The lowest energy per electron in the attractive Hubbard model on the two-leg ladder with flux π

Spin-½ electrons move on an infinite one-dimensional lattice with sites A and B in each cell. Each cell's bonds, with the far end's cell offset in brackets, are of two types:
  α: A–A(1), with t = 1; B–B(1), with t = −1
  β (rungs): A–B, with t = 2
Each site has three bonds.

  H = −Σ_bonds t T_ij + Σ_sites U d_i,

with T_ij = Σ_σ (c†_iσ c_jσ + h.c.), n_i = n_i↑ + n_i↓ and d_i = n_i↑ n_i↓. Here U = −8. What is the least x = x_c for which H + xN ≥ 0 at every electron number N? Then −x_c is the infimum of the energy per electron.

Bounds are rounded outwards (lower ones down, upper ones up), and Lanczos's values of Δ up; a tiny safety margin can shift even round values. Percentages come from the printed bounds.

A lower bound on x_c. A pair of energy Δ shows that x_c ≥ −Δ/2. At wave number k the one-electron levels solve ε² − 6 − 2 cos 2k = 0. Apply c†_A↑ c†_A↓ + c†_B↑ c†_B↓, summed over the cells R with phase exp(ikR) at k = 0, to the empty lattice. Lanczos's recursion from this state has the diagonal elements −8, 0, 0, 0, 0 and squared couplings 24, 4/3, 68/3, 12/17. Two vectors give Δ = −4 − √(16 + 24) ≤ −10.3245, and further ones −10.3484, −10.3548 and −10.3549.
A larger basis has every configuration, up to translation, that H reaches in a few steps from a pair within one site. With 96 of them, the lowest Δ is about −10.355 at k = 0, −10.315 at π/6, −10.206 at π/3, −10.061 at π/2, −9.923 at 2π/3, −9.826 at 5π/6 and −9.792 at π. At k = 0 the proved bounds are:
steps | configurations | x_c is at least
1 | 8 | 5.1622
2 | 16 | 5.1745
3 | 24 | 5.1774
Going on to 96 configurations adds nothing at this precision.
One electron at k = 0 has energy at most −2.8284, so x_c ≥ 2.8284, which is no better.

An upper bound. Spread the terms of one cell of H + xN over equivalent places in a cluster operator h, or in several (I, II, …). The whole is then a positive sum of symmetric copies of these, so if the empty state is lowest in each, it is an exact ground state. The table has the least x for which this was proved, with each type of term's total shared equally and with the shares optimized. In equal sharing, each of several clusters counts once for every symmetric copy that it has per cell. All sites are equivalent. Symmetries may change signs of c, so within a type a hopping on a bond of opposite t counts with a minus sign. Sites are named by position, so B1 is site B of cell 1.
row | sites | bonds | equal weights | optimized | excess over 5.1774 | seconds
(a) | A0 B0; A0 A1 | 1β; 1α | 8.325 | 6.473 | 25% | <0.1
(b) | A0 B0 A1 | 1α 1β | 6.380 | 6.001 | 16% | <0.1
(c) | A0 B0 A1 B1 | 2α 2β | 5.465 | 5.465 | 5.6% | <0.1
(d) | A0 A1 B1 A2 | 2α 1β | 6.973 | 5.759 | 11% | <0.1
(e) | A0 B0 A1 B1 A2 | 3α 2β | 5.740 | 5.363 | 3.6% | 0.1
(f) | A0 B0 A1 B1 A2 B2 | 4α 3β | 5.404 | 5.269 | 1.8% | 0.3
(g) | A0 B0 A1 B1 A2 B2 A3 | 5α 3β | 5.574 | 5.249 | 1.4% | 1

Row (a), with sites numbered from 1 as listed, has bonds β 12 in I and α 12 in II. At x = 6.48, take
  h on I = −2 T_12 − 8(d_1 + d_2)/2 + 6.477(n_1 + n_2)/2.
  h on II = −2 T_12 − 8(d_1 + d_2)/2 + 6.483(n_1 + n_2)/2.
With 1, 2, … electrons the lowest levels are all positive: about 1.24, 0.005, 3.72, 4.95 on I; 1.24, 0.01, 3.72, 4.97 on II. So x_c ≤ 6.48. The table's 6.473 has a separate certificate, not shown, with less rounded coefficients.

Row (b) has bonds α 13, β 12. At x = 6.01, take
  h = −2 T_13 − 2 T_12 − 12 d_1 − 2 d_2 − 2 d_3 + 8.006 n_1 + 2.007 n_2 + 2.007 n_3.
The levels are all positive: about 0.88, 0.01, 1.51, 1.77, 6.57, 8.04. So x_c ≤ 6.01. The table's 6.001 has a separate certificate.

Row (e) has bonds α 13 24 35, β 12 34. At x = 5.37, take
  h = −1.032 T_13 + 0.519 T_24 − 0.449 T_35 − 0.625 T_12 − 1.375 T_34 − 3.902 d_1 + 0.215 d_2 − 8.362 d_3 − 4.078 d_4 + 0.127 d_5 + 2.519 n_1 + 0.332 n_2 + 5.11 n_3 + 2.725 n_4 + 0.054 n_5.
The levels are all positive: about 0.003, 0.006, 0.05, 0.10, 0.25, 0.45, 1.52, 2.39, 4.63, 5.48. So x_c ≤ 5.37. The table's 5.363 has a separate certificate.

Row (f) has bonds α 13 24 35 46, β 12 34 56. At x = 5.27, take
  h = −0.999(T_13 + T_35)/2 + 1.001(T_24 + T_46)/2 − 0.608(T_12 + T_56)/2 − 1.392 T_34 − 1.784(d_1 + d_5)/2 − 1.786(d_2 + d_6)/2 − 6.205 d_3 − 6.225 d_4 + 1.39(n_1 + n_5)/2 + 1.391(n_2 + n_6)/2 + 3.875 n_3 + 3.884 n_4.
The levels are all positive: about 0.29, 0.001, 0.34, 0.08, 0.40, 0.22, 0.84, 1.07, 1.94, 2.23, 4.85, 5.08. So x_c ≤ 5.27. The table's 5.269 has a separate certificate.

Row (g) is best, and equal weights reach only 5.404. Result: 5.1774 ≤ x_c ≤ 5.249. So no larger complex can lie more than 0.0716 per electron below the best of the trial states. The upper bound comes from row (g), by a separate certificate that is not shown.